Delsarte–Yudin bounds for 108 axes on ℝP⁸ with the Coulomb repulsion 1/r

N = 108 undirected axes in ℝ⁹ act as classical particles. Two at an angle θ have the distance r = sin θ. The energy E sums 1/r over all 5778 pairs, and E₀ is its minimum.

Bounds are rounded outwards (lower ones down, upper ones up). Gaps come from the printed bounds.

With t = cos²θ, a pair has f(t) = 1/(1 − t)^(1/2). The zonal polynomials of ℝP⁸ are P₁ = (9t − 1)/8, P₂ = (143t² − 66t + 3)/80, P₃ = (221t³ − 195t² + 39t − 1)/64, P₄ = (969t⁴ − 1292t³ + 510t² − 60t + 1)/128, … By the addition theorem, each structure factor S_k = 1 + (1/54) Σ_pairs P_k(t) is a sum of squares. For h = Σ c_k P_k,
E = 5832 c₀ − 54 h(1) + Σ_pairs (f − h) + 54 Σ_(k≥1) c_k S_k,
so E₀ ≥ 5832 c₀ − 54 h(1) if h ≤ f and c₁, c₂, … ≥ 0.

Where should h touch f? The uniform moments are ⟨t^j⟩ = 1/9, 1/33, 5/429, … If S₁ to S_m vanished, a particle's 107 partners would have Σ t^j = 108⟨t^j⟩ − 1 = 11, 25/11, 37/143, … up to j = m. Rule m, the Gauss or Radau quadrature for these sums, puts w partners at each root t of a polynomial. As f's derivatives are nonnegative, its Hermite interpolant there is an h ≤ f. Each has c_k ≥ 0, and proves E₀ ≥ 54 Σ w f. The last column is the rule's own 1 + Σ w P_(m+1)(t), which no real configuration can make negative. All entries are calculated from the unrounded t and w.
m | polynomial | t (w) | f(t) | lower bound | S_(m+1)
1 | 107t − 11 | 0.103 (107) | 1.056 | 6100.0 | −2.0
2 | t(121t − 25) | 0 (53.76), 0.207 (53.24) | 1.000, 1.123 | 6130.70 | 0.73
At m = 3, 1001t² − 22t − 19 has a root outside (0, 1). Rule 2 has S₄ = 1.7, S₅ = 0.41, S₆ = 1.3, S₇ = 0.94, S₈ = 0.97, and nothing negative up to k = 14, so by duality those degrees add nothing.

For an explicit h of degree 2, round the nodes to 0, 0.2, 0.2 (doubled where h is tangent). Calculated unrounded and shown to 6 decimals, f's divided differences are
order 0: 1, 1.118034, 1.118034
order 1: 0.59017, 0.698771
order 2: 0.543006
h = 1 + 0.59017t + 0.543006t(t − 0.2)
= 1 + 0.481569t + 0.543006t²
= 1.069962 + 0.650833 P₁ + 0.30378 P₂.
Here f − h = t(t − 0.2)² f⁽³⁾(ξ)/6 ≥ 0, h(1) = 2.024575 and E₀ ≥ 6130.6.

The best of 366 numerical descents has, numerically, 108 inequivalent sites, with t from 0 to 0.344. Its verified energy gives 6130.70 ≤ E₀ ≤ 6132.27. Random positions average 6204.34, so the correlation energy (the amount that the upper bound saves) is 72.07. Relative to the correlation energy, the gap is 45% at degree 1 and 2.2% at 2.

Of the remaining gap of 1.57, Σ (f − h) supplies 91.1% (all shares are uncertified, and from unrounded values). Here the trial's pairs are assigned to the relaxed optimum's nearest shell in t:
r | partners, relaxed | partners, trial | share of gap
0.891 | 53.2 | 47.67 | 51.2%
1.000 | 53.8 | 59.33 | 39.9%
The S_k supply 8.9%. Forbidding P_k at degree 2 adds the last column to the relative gap. A 0 means zero within the solvers' tolerance.
k | c_k | relaxed S_k | trial S_k | share of gap | loss
1 | 0.653 | 0 | 0.00030 | 0.7% | 489%
2 | 0.308 | 0 | 0.0077 | 8.2% | 43%

No slack term can exceed the gap, so a ground state has every r ≥ 0.28 (by interval bounds on the last f − h; the trial's least is 0.810) and S₁ ≤ 1.57/(54c₁) ≤ 0.045.